An exciton in a dielectric quantum well

Both carriers lie in the midplane of a slab of width L = 0.25, with 4 times its surroundings' permittivity, so v = 1/r + 2Σ 0.6ⁿ/√(r² + 0.0625n²) over n ≥ 1. In excitonic units the relative motion in the continuum plane has H = −½∇² + V, with V = −v. Enclose E, the third level with angular momentum m = 0.

Bounds are rounded outwards (lower ones down, upper ones up), and coefficients so as to lower each tangent and raise the parabola. Gaps and percentages come from the printed numbers.

Near 0, v ≈ 1/r + 7.330, and far out v ≈ 4/r − 0.9375/r³. Since V ≥ −4/r, the Coulomb level with two nodes, n = 5/2, gives E ≥ −4²/(2·2.5²) = −32/25. V is convex in 1/r, so it lies above its tangent at r = 1.8, −0.171 − 3.492/r. Hence E ≥ −0.171 − 3.492²/(2·2.5²) ≥ −1.147. V is concave in r², so it lies below the parabola −0.929 + 0.007509r² that touches at r = 6.4. Its frequency is ω = √0.015018, so E ≤ −0.929 + 5ω ≤ −0.316.

Some values, each from the unrounded v:
r | r·v | V | tangent | parabola
0.1 | 1.70 | −17.0 | −35.1 | −0.929
0.3 | 2.60 | −8.67 | −11.8 | −0.928
0.9 | 3.49 | −3.87 | −4.05 | −0.923
2 | 3.83 | −1.91 | −1.92 | −0.899
3 | 3.91 | −1.30 | −1.34 | −0.861
5 | 3.97 | −0.793 | −0.869 | −0.741
9 | 3.99 | −0.443 | −0.559 | −0.321
20 | 4.00 | −0.200 | −0.346 | 2.07

Temple's E ≥ ⟨H⟩ − variance/(ρ − ⟨H⟩) needs a floor ρ under all but three levels of m = 0. The tangent at r = 3.2, with n = 7/2, gives −0.043 − 3.785²/(2·3.5²) ≥ −0.628. That is used as ρ.

Lehmann's and Ritz's bounds from (1 + (α − 2)r)exp(−αr), with a geometric sequence of α chosen afresh in each row. The moments (uncertified) are Ritz's, and the variance is that of the mixture with the highest Temple bound. Gaps are relative to the binding at the best upper bound.
functions | first α | ratio | ⟨r⟩ | ⟨v⟩ | variance | lower | upper | gap/binding | seconds, given the α
3 | 1.2 | 1.2 | 3.42 | 1.57 | 0.0014 | −0.8627 | −0.8566 | 0.0071 | 0.09
4 | 1 | 1.2 | 3.47 | 1.55 | 0.0012 | −0.8622 | −0.8567 | 0.0064 | 0.03
5 | 1 | 1.5 | 3.57 | 1.52 | 7.1e-4 | −0.8585 | −0.8556 | 0.0034 | 0.04
7 | 1 | 1.3 | 3.47 | 1.55 | 8.8e-5 | −0.85719 | −0.85681 | 4.4e-4 | 0.05
10 | 0.7 | 1.3 | 3.47 | 1.55 | 1.9e-6 | −0.8568547 | −0.8568472 | 8.8e-6 | 0.06
14 | 0.5 | 1.3 | 3.47 | 1.55 | 4.7e-9 | −0.856848198 | −0.856848177 | 2.5e-8 | 0.2

So −0.856848198 ≤ E ≤ −0.856848177. Half of the variance comes from r < 0.052 with three functions, and from r < 2.2 with 14. Relative to the binding energy, the earlier lower bounds fall short of the best upper one by 49% (Coulomb) and 34% (tangent).

Some low levels:
m, level | tangent | parabola | lower | upper
0, 1 | −8.05 | −4.12 | −6.97359 | −6.97358
1, 1 | −2.508 | −1.645 | −2.30285 | −2.30284
0, 2 | −2.508 | −0.831 | −1.86328 | −1.86325
2, 1 | −1.147 | −0.831 | −1.10606 | −1.10605
1, 2 | −1.147 | −0.486 | −0.99396 | −0.99394
0, 3 | −1.147 | −0.316 | −0.85685 | −0.85684
So 2p lies at least 0.439 below 2s, with which 1/r makes it degenerate. The first two s levels' upper bounds give binding energies in the ratio 3.7, against 9 for 1/r.